Density-matrix conditions for 1,2,4,5-tetramethylenebenzene in the Pariser–Parr–Pople model

The molecule is C₁₀H₁₀, with the SMILES [CH2]C1=CC(=C)C(=C)C=C1[CH2]. Its 10 carbons, numbered in that order, have one π orbital each, and the 10 bonds are 1–2–3–4–5, 6–7, 8–9–10, 2–9, 4–6 and 6–8. The Hamiltonian is H = −t Σ hᵢⱼ + U Σ nᵢ↑nᵢ↓ + Σ Vᵢⱼ(nᵢ − 1)(nⱼ − 1), where hᵢⱼ = Σσ (c†ᵢσ cⱼσ + h.c.) hops along a bond. Here t = 2.4 eV and U = 11.26 eV. The geometry is idealized as flat, with bonds of 1.4 Å, regular rings and radial bonds from the rings. The last sum has each pair of atoms once. At r Å apart, Vᵢⱼ is Ohno's form U/√(1 + (Ur/14.4)²) rounded to 0.01 eV, which at the shortest distances gives 7.59 eV at 1.40 Å, 5.25 eV at 2.425 Å and 4.68 eV at 2.80 Å.

We bound E₀, the lowest energy of this finite lattice model with 10 π electrons and any spin, by minimizing ⟨H⟩ under conditions that every two-electron density matrix obeys. The dual solutions are verified in interval arithmetic.

Bounds are rounded outwards (lower ones down, upper ones up). Gaps, gains and their percentages come from the printed numbers.

The Hückel levels are ±5.527, ±3.883, ±3.127, ±1.483 and 0 (twice) eV, so 10 free electrons leave an open shell, with two in the two orbitals at 0 eV. The best determinant found, which breaks spin symmetry with |n↑ − n↓| up to 0.64, gives E₀ ≤ −18.933 eV and a Lanczos vector of spin 0 over 63,504 determinants gives E₀ ≤ −20.018 eV, a correlation energy of 1.085 eV.

Averaged over spin rotations and the four permutations of the atoms that preserve H, the one- and two-electron density matrices have 719 distinct entries, which fix ⟨H⟩ and are tied by ⟨Σnᵢ⟩ = 10 and ⟨c†c(Σnᵢ − 10)⟩ = 0. Condition D asks for ⟨A†A⟩ ≥ 0 for every combination A of products cc, which gives blocks of 55 singlet and 45 triplet pairs. Alone, it lets all 45 electron pairs take the ground state of two electrons with the one-body terms divided by 9, after the products of charges are expanded. That energy is at least −7.2850 eV for a singlet and −7.2752 eV for a triplet, so E₀ ≥ 226.04 + 45×(−7.2850) = −101.7850 eV. This puts 4.88 electrons in one orbital.

Q does the same for c†c†, and G for c†c less a constant, with 100 charge and 100 spin operators. T1 and T2 ask for ⟨A†A + AA†⟩ ≥ 0 with A made of ccc or of c†cc, in which three-electron terms cancel; T2 has 1000 spin-½ and 450 spin-3/2 operators. Symmetry splits the blocks further.

conditions | largest block | seconds | E₀ ≥ | gap/correlation energy
DQ | 18 | 0.6 | −65.841 | 4223%
DG | 26 | 3.1 | −20.550 | 49%
DQG | 26 | 3.5 | −20.503 | 45%
DQG + T1 | 83 | 15 | −20.220 | 19%
DQG + T2 terms within a bond | 26 | 3.6 | −20.503 | 45%
DQG + T2 terms on any two atoms | 72 | 5.0 | −20.433 | 38%
DQG + T1 + T2 | 252 | 120 | −20.138 | 11%

The optima found violate the missing conditions by these lowest eigenvalues, for A with a unit vector of coefficients over distinct products of spin orbitals.

optimum | Q (singlet, triplet) | G (charge, spin) | T1 (spin ½, 3/2) | T2 (spin ½, 3/2)
D | −3.4, −3.4 | −17, −20 | −3.8, −3.8 | −20, −20
DQ | imposed | −4.0, −2.7 | −0.50, −0.50 | −4.0, −2.7
DG | −0.041, −0.0084 | imposed | −0.041, −0.027 | −0.058, −0.033
DQG | imposed | imposed | −0.023, −0.022 | −0.033, −0.029
DQG + T1 | imposed | imposed | imposed | −0.0096, −0.012

A most violated T2 operator at the DQG optimum has 1%, 43% and 56% of its weight on one, two and three atoms. Of the 0.365 eV that T1 and T2 gain together, T1 alone brings 78% and T2 within bonds 0%. Taking one block out of DQG lowers its unrounded bound (in eV) by 33.449 for G's charge block, 0.391 for G's spin block, 0.038 for D's singlets, 0.038 for Q's singlets, 0.002 for D's triplets and 0.002 for Q's triplets. Some of the uncertified optimal moments compare with the symmetry-averaged trial state's as follows.

moment | DQ | DQG | all five | trial state
⟨n₁↑n₁↓⟩ | 0.000 | 0.114 | 0.120 | 0.123
⟨n₂↑n₂↓⟩ | 0.000 | 0.188 | 0.198 | 0.201
⟨n₃↑n₃↓⟩ | 0.000 | 0.140 | 0.154 | 0.156
⟨h₁₂⟩ | 0.000 | 1.338 | 1.339 | 1.357
⟨h₂₃⟩ | 0.000 | 1.038 | 1.040 | 1.037
⟨h₂₉⟩ | 0.000 | 0.712 | 0.716 | 0.703
⟨S₁·S₂⟩ | 0.000 | −0.322 | −0.299 | −0.298
⟨S₂·S₃⟩ | 0.000 | −0.202 | −0.185 | −0.179
⟨S₂·S₉⟩ | 0.000 | −0.089 | −0.086 | −0.079
natural occupation 4 | 1.000 | 1.808 | 1.789 | 1.799
natural occupation 5 | 1.000 | 1.022 | 1.061 | 1.077
natural occupation 6 | 1.000 | 0.978 | 0.939 | 0.923
natural occupation 7 | 1.000 | 0.192 | 0.211 | 0.201

As the electron number N varies, the first three rungs give these lower bounds.

N | best determinant | trial spin | E₀ ≤ | DQ | DG | DQG | last gap/correlation energy
8 | −19.073 | 0 | −20.239 | −43.151 | −20.644 | −20.592 | 30%
9 | −20.809 | 1/2 | −22.095 | −56.696 | −23.165 | −23.042 | 74%
10 | −18.933 | 0 | −20.018 | −65.841 | −20.550 | −20.503 | 45%
11 | −9.549 | 1/2 | −10.835 | −45.436 | −12.258 | −11.782 | 74%
12 | 3.447 | 0 | 2.281 | −20.631 | 1.463 | 1.928 | 30%